Temple's inequality for a quadratic-plus-quartic potential in three dimensions

(a) A particle in three dimensions has H = −∇² + V with V = r⁴/5 + r² (ħ²/2m = 1). E₀ is its lowest energy with angular momentum ℓ = 1. Enclose E₀ from the mean and variance of H in simple states, with a proved bound on the next level.
(b) As in (a), with V = r⁴/2 + r².

Bounds are rounded outwards (lower ones down, upper ones up), and energy variances are rounded up. Gaps and percentages come from the rounded numbers as printed.

(a) Writing ψ = rYf(r), with Y a spherical harmonic, makes f a radial function in 5 dimensions, with ∇²f = f″ + 4f′/r and weight r⁴.

Let E₁ be the next level in this sector. The harmonic potential V₀ = 9r²/4 has levels eₙ = (3/2)(4n + 5). Since
  V − V₀ + 2 = r⁴/5 − 5r²/4 + 2 = (1/5)(r² − 25/8)² + 3/64 ≥ 0
min–max gives E₁ ≥ 27/2 − 2 = 23/2.

If E₁ ≥ ρ, then (H − E₀)(H − ρ) ≥ 0, so a state of mean energy η < ρ and variance σ² gives Temple's bounds η − σ²/(ρ − η) ≤ E₀ ≤ η. Take ρ = 23/2.

For f = φ = e^(−7r²/10), (H − 7)f = (r⁴/5 − 24r²/25)φ. Averaging over the normalized φ², ⟨rⁿ⁺²⟩/⟨rⁿ⟩ = 5(n + 5)/14, so ⟨r²⟩ = 25/14, ⟨r⁴⟩ = 125/28, ⟨r⁶⟩ = 5625/392 and ⟨r⁸⟩ = 309375/5488. Then
  (f, (H − 7)f) = ⟨r⁴/5 − 24r²/25⟩ = 25/28 − 12/7 = −23/28
  ‖(H − 7)f‖² = ⟨r⁸/25 − 48r⁶/125 + 576r⁴/625⟩ = 12375/5488 − 270/49 + 144/35 = 23571/27440
so η = 7 − 23/28 = 173/28 and σ² = 23571/27440 − (23/28)² = 316/1715. Thus E₀ ≥ 173/28 − (316/1715)/(23/2 − 173/28) > 6.143.

So 6.143 ≤ E₀ ≤ 6.179, a gap of 0.58% of the height above the bottom of the well. Numerically (uncertified) E₀ ≈ 6.1651. On the same scale the lower bound misses it by 0.36%, and the upper by 0.23%. Weinstein's η − σ, which is first order in σ, gives only E₀ ≥ 5.749 for this state.

(b) The harmonic potential V₀ = 4r² has levels eₙ = 2(4n + 5). Since
  V − V₀ + 9/2 = r⁴/2 − 3r² + 9/2 = (1/2)(r² − 3)² ≥ 0
min–max gives E₁ ≥ 18 − 9/2 = 27/2.

Take ρ = 27/2.

For f = φ = e^(−7r²/8), (H − 35/4)f = (r⁴/2 − 33r²/16)φ. Averaging over the normalized φ², ⟨rⁿ⁺²⟩/⟨rⁿ⟩ = 2(n + 5)/7, so ⟨r²⟩ = 10/7, ⟨r⁴⟩ = 20/7, ⟨r⁶⟩ = 360/49 and ⟨r⁸⟩ = 7920/343. Then
  (f, (H − 35/4)f) = ⟨r⁴/2 − 33r²/16⟩ = 10/7 − 165/56 = −85/56
  ‖(H − 35/4)f‖² = ⟨r⁸/4 − 33r⁶/16 + 1089r⁴/256⟩ = 1980/343 − 1485/98 + 5445/448 = 60885/21952
so η = 35/4 − 85/56 = 405/56 and σ² = 60885/21952 − (85/56)² < 0.47. Thus E₀ ≥ 405/56 − 0.47/(27/2 − 405/56) > 7.157.

So 7.157 ≤ E₀ ≤ 7.233, a gap of 1.1% of the height above the bottom of the well. Numerically (uncertified) E₀ ≈ 7.2037. On the same scale the lower bound misses it by 0.65%, and the upper by 0.41%. Weinstein's η − σ, which is first order in σ, gives only E₀ ≥ 6.546 for this state.